The saturation field of the Hubbard model with exchange on a chain with triangles, pentagons and four sites per cell

Spin-½ electrons move on an infinite one-dimensional lattice with sites A, B, C and D in each cell. Each cell's bonds, with the far end's cell offset in brackets, are of five types:
  α: A–B
  β: A–C, A–D
  γ: C–D
  δ: B–C(1), D–B(1)
  ζ: C–D(1)
Coordination numbers are 3 for A and B, and 4 for C and D.

  H = Σ_bonds [−t T_ij + J S_i·S_j] + Σ_sites U d_i,

with T_ij = Σ_σ (c†_iσ c_jσ + h.c.), n_i = n_i↑ + n_i↓, d_i = n_i↑ n_i↓ and S_i the spin at i. Here t = 1, J = 0.4 and U = 4. There is n = 1 electron per site. A field adds −ω times the total Sᶻ. What is the least ω = ω_c at which the state with all spins up is a ground state?

Bounds are rounded outwards (lower ones down, upper ones up), and Lanczos's values of Δ up; a tiny safety margin can shift even round values. Percentages come from the printed bounds.

A lower bound on ω_c. The polarized state cannot hop, and is an eigenstate of H with energy 0.175 per site. If one flipped spin changes H by Δ, a dilute gas of them wins for ω < −Δ. Apply −S⁻_A + S⁻_B + S⁻_C + S⁻_D, summed over the cells R with phase exp(ikR) at k = π. Lanczos's recursion from this state has the diagonal elements −1.2, 3.4, 44567/13505, ≈3.3392, ≈3.2577 and squared couplings 12, 2701/300, ≈13.631, ≈8.1490. Numbers marked ≈ are rounded from exact fractions, which the later steps use. Two vectors give Δ = 1.1 − √(5.29 + 12) ≤ −3.0581, and further ones −3.3995, −3.5512 and −3.5966.
A larger basis has every configuration, up to translation, that H reaches in a few steps from a flip within one site. With 148 of them, the lowest Δ is about −3.597 at k = 0, −3.677 at π/6, −3.721 at π/3, −3.582 at π/2, −3.289 at 2π/3, −3.530 at 5π/6 and −3.621 at π. At k = π/3 the proved bounds are:
steps | configurations | ω_c is at least
1 | 18 | 3.2306
2 | 48 | 3.6054
3 | 84 | 3.6997
4 | 116 | 3.7171
6 | 180 | 3.7223
9 | 276 | 3.7226
Going on to 372 configurations adds nothing at this precision.
The flip can also fall apart. A hole at k = π changes H by at most −2.8999, and a distant down electron at k = 0 by at most 0.0758, so ω_c ≥ 2.8241, which is no better.

An upper bound. Spread the terms of one cell of H − ωSᶻ − μ Σ n_i over equivalent places in a cluster operator h, or in several (I, II, …). The whole is then a positive sum of symmetric copies of these, so if all spins up is lowest in each, it is an exact ground state. The table has the least ω for which this was proved, with each type of term's total shared equally and with the shares optimized. In equal sharing, each of several clusters counts once for every symmetric copy that it has per cell. The equivalent sites are C ~ D. Sites are named by position, so B1 is site B of cell 1.
row | sites | bonds | equal weights | optimized | excess over 3.7226 | seconds
(a) | A0 C0 D0; A0 B0 C1; A0 C0 D1 | 2β 1γ; 1α 1δ; 1β 1ζ | 8.958 | 5.360 | 44% | 0.4
(b) | A0 B0 C0 D0; B0 C0 C1 D1 | 1α 2β 1γ; 1γ 1δ 1ζ | 6.766 | 5.051 | 36% | 0.4
(c) | A0 B0 C0 D0; B0 A1 C1 D2 | 1α 2β 1γ; 1β 1δ 1ζ | 6.709 | 5.045 | 36% | 0.4
(d) | A0 B0 C0 C1 D1 | 1α 1β 1γ 1δ 1ζ | 5.158 | 5.089 | 37% | 0.2
(e) | A0 B0 C0 D0 C1 D1 | 1α 2β 2γ 1δ 1ζ | 5.560 | 4.635 | 25% | 0.8
(f) | B0 A1 B1 C1 D1 D2 | 1α 2β 1γ 1δ 1ζ | 7.810 | 4.637 | 25% | 0.7
(g) | A0 B0 C0 D0 A1 C1 D1 | 1α 4β 2γ 1δ 1ζ | 5.987 | 4.575 | 23% | 4
(h) | B0 C0 A1 B1 C1 D1 B2 | 1α 2β 1γ 2δ 1ζ | 5.687 | 4.566 | 23% | 3

Row (d), with sites numbered from 1 as listed, has bonds α 12, β 13, γ 45, δ 24, ζ 35. At ω = 5.09 and μ = 1.308, take
  h = −T_12 − 2 T_13 − T_45 − 2 T_24 − T_35 + 0.4 S_1·S_2 + 0.8 S_1·S_3 + 0.4 S_4·S_5 + 0.8 S_2·S_4 + 0.4 S_3·S_5 + 4 d_1 + 4 d_2 + 2.104 d_3 + 2.104 d_4 + 3.792 d_5 − 1.308 n_1 − 1.308 n_2 − 0.555 n_3 − 0.555 n_4 − 1.506 n_5 − 5.09 Sᶻ_1 − 5.09 Sᶻ_2 − 3.754 Sᶻ_3 − 3.754 Sᶻ_4 − 2.672 Sᶻ_5.
All spins up has −14.712. With Sᶻ lower by ½, 1, 3/2, … the lowest levels exceed that by about 0.32, 0.0007, 0.0009, 0.58, 3.03, 3.84, 7.62, 11.49, 16.23, 20.36. So ω_c ≤ 5.09. The table's 5.089 has a separate certificate, not shown, with less rounded coefficients.

Row (h) is best, and equal weights reach only 5.158. Result: 3.7226 ≤ ω_c ≤ 4.566. So no larger complex can lie more than 0.8434 per flip below the best of the trial states. The upper bound comes from row (h), by a separate certificate that is not shown.